Casimir bounds for Ni₇Cr₃ as a 10-site fragment of the honeycomb lattice

Sites 1, 2, 3, 5, 8, 9, 10 are Ni²⁺ (s = 1); sites 4, 6, 7 are Cr³⁺ (s = 3/2). H = Σ J Sᵢ·Sⱼ over 10 bonds (model values, cm⁻¹):
J = 16 on 2–4, 5–7, 6–8
J = 12 on 1–2, 2–3, 3–5, 8–9, 9–10
J = 4 on 4–6, 6–7
Bound E₀, the lowest of its 139,968 energies, by splitting H into solvable pieces.

Bounds, including those in the coupled state's steps, are rounded outwards (lower ones down, upper ones up). Gaps, the slack and its shares come from the printed numbers.

If H is a sum of pieces, E₀ is at least the sum of their lowest eigenvalues. S(A) sums the spins on the sites A, so S(A)² = Σ s(s+1) + 2Σ Sᵢ·Sⱼ. Two such spins of sizes a and b, coupled to c (written a ⊗ b → c), have S(A)·S(B) = [c(c+1) − a(a+1) − b(b+1)]/2.

Minimizing each bond, E₀ ≥ −5×12×1×(1 + 1) − 3×16×1×(3/2 + 1) − 2×4×(3/2)×(3/2 + 1) = −270. That would need S₆·S(4,7,8) = −2×3.75 − 2.5 = −10, below its minimum −7.5.

A star is a site with some of its neighbours. A linear program shares the couplings among stars:
  12 S₂·S(1,3,4) ≥ −12×1×(7/2 + 1) = −54
  4 S₆·S(4,7,8) ≥ −4×(3/2)×(4 + 1) = −30
  12 S₅·S(3,7) ≥ −12×1×(5/2 + 1) = −42
  12 S₉·S(8,10) ≥ −12×1×(2 + 1) = −36
  4 S₂·S₄ ≥ −4×1×(3/2 + 1) = −10
  4 S₅·S₇ ≥ −4×1×(3/2 + 1) = −10
  12 S₆·S₈ ≥ −12×1×(3/2 + 1) = −30
Pairs in several pieces get their full J: 12 + 4 = 16 on 2–4, 5–7, 6–8. So E₀ ≥ −54 − 30 − 42 − 36 − 10 − 10 − 30 = −212.

Any state's mean energy bounds E₀ from above. A collinear state with 2, 5, 6, 9 down satisfies every bond and gives −3×24 − 5×12 − 2×9 = −150. In a coupled state Sᵢ acts as gᵢS(A) (projection theorem), with g = 1 at first. Joining A to B adds the energy K times the product S(A)·S(B), where K = Σ J gᵢgⱼ over the bonds between them:
  Align S(1,4) to 5/2: g = 2/5 for s = 1 and 3/5 for s = 3/2.
  Align S(3,7) to 5/2: g = 2/5 for s = 1 and 3/5 for s = 3/2.
  Align S(6,9) to 5/2: g = 2/5 for s = 1 and 3/5 for s = 3/2.
  S(3,7) with S₅, 5/2 ⊗ 1 → 3/2: product (3.75 − 8.75 − 2)/2 = −3.5, K = 12×(2/5) + 16×(3/5) = 14.4, energy −50.4; g scales by (8.75 − 3.5)/3.75 = 7/5 and −2/5.
  S(1,4) with S(3,5,7), 5/2 ⊗ 3/2 → 4: product (20 − 8.75 − 3.75)/2 = 3.75, K = 0, energy 0; g scales by (8.75 + 3.75)/20 = 5/8 and 3/8.
  S(1,3,4,5,7) with S₂, 4 ⊗ 1 → 3: product (12 − 20 − 2)/2 = −5, K = 12×(1/4) + 12×(21/100) + 16×(3/8) = 11.52, energy −57.6; g scales by (20 − 5)/12 = 5/4 and −1/4.
  S(1…5,7) with S₁₀, 3 ⊗ 1 → 4: product (20 − 12 − 2)/2 = 3, K = 0, energy 0; g scales by (12 + 3)/20 = 3/4 and 1/4.
  S(6,9) with S₈, 5/2 ⊗ 1 → 3/2: product (3.75 − 8.75 − 2)/2 = −3.5, K = 16×(3/5) + 12×(2/5) = 14.4, energy −50.4; g scales by (8.75 − 3.5)/3.75 = 7/5 and −2/5.
  S(1…5,7,10) with S(6,8,9), 4 ⊗ 3/2 → 5/2: product (8.75 − 20 − 3.75)/2 = −7.5, K = 4×(45/128)×(21/25) + 4×(189/640)×(21/25) + 12×(1/4)×(14/25) = 3.8535, energy < −28.90.
So E₀ ≤ −2×50.4 − 57.6 − 28.90 = −187.30, with S = 5/2.

method | certified E₀ | relative gap to −197.53
10 bonds | ≥ −270.00 | 37%
+ 14 stars | ≥ −212.00 | 7.3%
+ mixtures of S(A)², S(B)², S(A)·S(B) (2 s) | ≥ −212.00 | 7.3%
SDP, ⟨O†O⟩ ≥ 0 for O linear in the spins (45 moments, <0.1 s) | ≥ −281.46 | 42%
SDP, O quadratic (1080 moments, 0.7 s) | ≥ −198.66 | 0.57%
collinear | ≤ −150.00 | 24%
coupled | ≤ −187.30 | 5.2%
matrix-product state (77 multiplets kept, S = 5/2, 0.9 s) | ≤ −197.53 | 0

Uncertified ⟨Sᵢ·Sⱼ⟩ in the matrix-product state (coupled state in brackets): −1.24 (−1.25) on 1–2, −1.14 (−1.05) on 2–3, −2.03 (−1.88) on 2–4, −1.22 (−1.40) on 3–5, −2.26 (−2.21) on 4–6, −2.21 (−2.10) on 5–7, −2.23 (−1.86) on 6–7, −2.18 (−2.10) on 6–8, −1.08 (−1.40) on 8–9, −1.72 (−1.05) on 9–10. The last split's slack, −197.53 + 212 = 14.47, divides among its pieces by how far their means in that state (from unrounded correlations) exceed their minima:
piece | mean | minimum | share
12 S₆·S₈ | −26.2 | −30 | 26%
4 S₆·S(4,7,8) | −26.7 | −30 | 23%
12 S₉·S(8,10) | −33.66 | −36 | 16%
4 S₂·S₄ | −8.1 | −10 | 13%
4 S₅·S₇ | −8.8 | −10 | 8%
12 S₂·S(1,3,4) | −52.96 | −54 | 7%
12 S₅·S(3,7) | −41.07 | −42 | 6%
Rounding makes the shares total 99%.